Local-energy lower bounds in the M = 0⁻ sector of charges −2, −1, +3 with masses 1, 6, 2 in a plane

Particles 1, 2 and 3 have charges −2, −1, +3 and masses 1, 6, 2, and move in a continuous plane, with 1/r potentials. With ħ = 1,
H = p₁²/2 + p₂²/12 + p₃²/4 − 6/r₁ − 3/r₂ + 2/r₁₂,
where r₁ and r₂ are measured from particle 3 and p₃ = −p₁ − p₂.
The M = 0⁻ sector has angular momentum 0 and odd parity under reflection. It has no s orbitals, so its continuum starts at E∞ = −16/3, the 2p energy of the pair (1, 3), whose reduced mass is 2/3. Bound the bottom E₁ of its spectrum from below without knowing any higher level, with gaps relative to the binding energy B = E∞ − E₁.

Bounds and the final range are rounded outwards (lower ends down, upper ends up). Gaps come from the printed numbers.

Barta's inequality. Every function of the sector is A times a function of r₁, r₂, r₁₂, with A = x₁y₂ − y₁x₂. Take φ = N exp(−S) with N = A, which needn't be normalizable. Writing ψ = φf gives ⟨H⟩ = ∫ |φ|² Σᵢ|∇ᵢf|²/(2mᵢ) + ⟨Hφ/φ⟩, so E₁ is at least the infimum of the local energy Hφ/φ = V + Σᵢ(ΔᵢS − |∇ᵢS|² + 2∇ᵢS·∇ᵢN/N)/(2mᵢ), as the kinetic energy annihilates N. The poles of the potential V cancel if S's slope in each distance is exactly that pair's reduced mass times its attraction, divided by ½ (in a plane) plus the order of N's zero where that pair meets, here (2/3) × 6/1.5, 1.5 × 3/1.5 and −(6/7) × 2/1.5. That gives S₀ = (8/3)r₁ + 3r₂ − (8/7)r₁₂ and, with θᵢ the angle at particle i,
Hφ/φ = −191/21 + (64/21) cos θ₁ + (4/7) cos θ₂ − 4 cos θ₃.
This is least on a straight line, since a stationary triangle would need all three cosines' coefficients to share a strict sign. With particle 1, 2 or 3 in the middle it is −109/7, −223/21 or −31/21, so E₁ ≥ −109/7. Dropping the repulsion and p₃² gives −20, which is worse. From above, 126 Hylleraas terms give E₁ ≤ −6.2666, which sets the scale B ≈ 0.9333.

Cubic corrections. Take S = S₀ + P/(ℓ² + r₁² + r₂²) with ℓ = 1, where the cubic P leaves those slopes unchanged wherever two particles meet. Hφ/φ is concave in P, so the best P solves a convex problem. Its terms were dropped one at a time, always the one least missed on a sample of triangles. The table admits them in the reverse order, and gives the best bound so far:
term added | E₁ ≥ | gap/B
r₁₂² | −109/7 | 10
r₂(r₁² − r₁₂²) | −12.14 | 6.3
r₁³ | −10.85 | 4.9
r₁(r₂² − r₁₂²) | −10.7 | 4.8
[r₁r₂(r₁ + r₂ − r₁₂) + r₁₂(r₁² + r₂²)/2] | −10.63 | 4.7
r₁₂³ | −10.19 | 4.2
r₂³ | −9.01 | 2.9
r₁² | −8.72 | 2.6
r₂² | −8.53 | 2.4
r₁₂(r₁² − r₂²) | −8.5 | 2.4
With all the terms, ℓ = 0.2 gives −9.23, ℓ = 0.5 gives −8.74, ℓ = 3 gives −10.04 and ℓ = 6 gives −12.3.

Certificates. Clearing denominators turns Hφ/φ − E into a polynomial of degree 11, and its Bernstein coefficients are checked to be nonnegative on boxes of size and shape that cover all triangles, however large. With P's coefficients rounded, which can cost a little,
P = 0.79r₁₂² − 1.1r₂(r₁² − r₁₂²) proves E₁ ≥ −12.16;
P = 1.17r₁₂² − 1.52r₁³ − 0.551r₁₂³ − 1.12r₁(r₂² − r₁₂²) − 1.37r₂(r₁² − r₁₂²) + 1.53[r₁r₂(r₁ + r₂ − r₁₂) + r₁₂(r₁² + r₂²)/2] proves E₁ ≥ −10.22;
P = 0.725r₁² + 1.3r₂² + 1.18r₁₂² − 1.78r₁³ − 2.04r₂³ − 1.15r₁₂³ − 1.63r₁(r₂² − r₁₂²) − 1.76r₂(r₁² − r₁₂²) + 1.8[r₁r₂(r₁ + r₂ − r₁₂) + r₁₂(r₁² + r₂²)/2] proves E₁ ≥ −8.54. On a few triangles, the local energy of S₀ compares as follows with that for the last P, whose three parts use the unrounded slopes:
r₁, r₂, r₁₂ | Hφ/φ for S₀ | S's three slopes | V | terms linear in S | quadratic term | Hφ/φ
0.3, 0.6, 0.3 | −15.6 | 2.59, 2.65, −0.174 | −18.3 | 22.7 | −11.2 | −6.8
0.3, 0.6, 0.6 | −8.8 | 2.63, 2.78, 0.312 | −21.7 | 24.0 | −9.0 | −6.7
0.3, 0.6, 0.9 | −1.5 | 2.83, 3.06, 0.369 | −22.8 | 26.1 | −6.1 | −2.8
0.6, 0.3, 0.3 | −10.6 | 2.07, 3.15, −0.190 | −13.3 | 16.8 | −9.5 | −6.0
0.6, 0.9, 1.2 | −5.5 | 2.27, 2.19, 0.744 | −11.7 | 9.8 | −6.6 | −8.5
0.6, 3, 3 | −8.6 | 2.79, 0.779, 0.668 | −10.33 | 10.66 | −6.69 | −6.36
1.2, 1.5, 0.3 | −15.6 | 2.05, 1.78, −0.453 | −0.3 | 3.0 | −6.9 | −4.2
1.5, 0.6, 1.2 | −9.1 | 0.838, 2.96, 0.795 | −7.33 | 6.79 | −5.13 | −5.67

What holds the cubic bound down at ℓ = 1. The dual optimum (uncertified) is a distribution over the triangles where Hφ/φ is least. Each row merges nearby triangles and shows the heaviest:
weight | r₁, r₂, r₁₂
56% | 0.72, 0.88, 1.25
17% | 0.357, 0.357, ≈ 0 (flat)
12% | infinitely large, as 1.00 : 1.00 : ≈ 0 (flat)
8% | 0.690, ≈ 0, 0.690 (flat)
5% | infinitely large, as ≈ 0 : 1.00 : 1.00 (flat)
2% | ≈ 0, 0.947, 0.947 (flat)
< 1% | all others

Higher degrees. Take S = S₀ + P/(ℓ² + r₁² + r₂²)ⁿ, with P of degree 2n + 1 and ℓ from a coarse scan:
n | coefficients | ℓ | E₁ ≥ | gap/B | seconds
1 | 10 | 1 | −8.5 | 2.4 | 1
2 | 40 | 1 | −6.51 | 0.26 | 6
3 | 98 | 0.8 | −6.2991 | 0.035 | 40
So −6.2991 ≤ E₁ ≤ −6.2666. The binding energy lies between 0.9332 and 0.9658.